Stability against breakup of charges (−1, −1, −1, +3) of masses (5, 5, 2, 1) in a plane

Four point charges move in a continuous plane, with H = Σ pᵢ²/2mᵢ + Σᵢ<ⱼ qᵢqⱼ/rᵢⱼ and ħ = 1. Particles 1 to 4 have charges −1, −1, −1, +3 and masses 5, 5, 2, 1. E is the bottom of the spectrum, at zero total momentum, with identical particles symmetric in space. Labels such as 14 name groups of particles. Is there a bound state, and by how much?

All bounds are rounded outwards (lower ones down, upper ones up). Percentages come from the printed numbers and, except the first trial function's, are rounded down.

By the HVZ theorem the continuum starts at the lowest breakup into two fragments. A trial energy proves binding only against lower bounds on those. A fragment with no attraction counts as 0, and a pair with attraction −g/r and ν = 1/mᵢ + 1/mⱼ has −2g²/ν. Triples are bounded below by a verified local energy (Barta) or by their pairs. Upper bounds come from Gaussians or from their own breakups. Rounded outwards:
14, 24: g = 3, ν = 1.2, energy −15
34: g = 3, ν = 1.5, energy −12
124: [−27.801, −27.675], at least 84% below its pair 14
134, 234: [−24.150, −24.083], at least 60% below its pair 14

The breakups, up to symmetry, are:
fragments | their charges | energy
124 + 3 | +1, −1 | [−27.801, −27.675]
134 + 2 | +1, −1 | [−24.150, −24.083]
13 + 24 | −2, +2 | −15
12 + 34 | −2, +2 | −12
123 + 4 | −3, +3 | 0
The lowest is 124 + 3. If the lowest breakup has oppositely charged fragments, their 1/r tail binds them. Here every breakup is of that type. So the system is bound whatever a trial function gives.

A first trial function is exp(−Σ aᵢⱼrᵢⱼ²), with a₁₄ = a₂₄ = 7.2, a₃₄ = 1.6 and the rest zero. Its kinetic energy is Σaν ≈ (2 × 7.2 × 1.2 + 1.6 × 1.5) ≈ 19.7. Each ⟨1/r⟩ is √(2π/Ω), where Ω is the pair's resistance in a network of conductances aᵢⱼ: Ω₁₂ = 0.2778, Ω₁₃ = Ω₂₃ = 0.7639, Ω₁₄ = Ω₂₄ = 0.1389, Ω₃₄ = 0.6250. The potential energy is 4.756 + 2 × 2.868 − 6 × 6.726 − 3 × 3.171 ≈ −39.4. The total, about −19.7, is 29% short of −27.801.

Sums of such Gaussians, symmetrized and with every aᵢⱼ locally optimized as a random search adds terms, under a growing cap on their widths, give in ball arithmetic the upper bounds U. Margins are relative, and rounded down.
Gaussians | U | margin below −27.801 | below −27.675 (no proof) | seconds
1 | −25.5 | −8.28% | −7.86% | 0.02
3 | −30.1 | 8.26% | 8.76% | 0.08
8 | −31.5 | 13.3% | 13.8% | 0.3
20 | −31.925 | 14.8% | 15.3% | 0.9
60 | −31.994 | 15.0% | 15.6% | 2.9
200 | −31.999 | 15.1% | 15.6% | 14

U first passes −27.801 with three Gaussians. The system is bound, by at least 4.19. A separate splitting of H into triples gives E ≥ −34.21, so the binding energy is at most 6.54.

In the last trial state (⟨1/r⟩ is rounded so as to raise the energy, and ⟨r⟩ is uncertified):
pairs | qᵢqⱼ | ⟨1/r⟩ | ⟨r⟩ | ⟨r⟩ of the pair alone
12 | +1 | 6.7535 | 0.230 | –
13, 23 | +1 | 4.9796 | 0.326 | –
14, 24 | −3 | 10.032 | 0.195 | 0.200
34 | −3 | 6.8381 | 0.294 | 0.250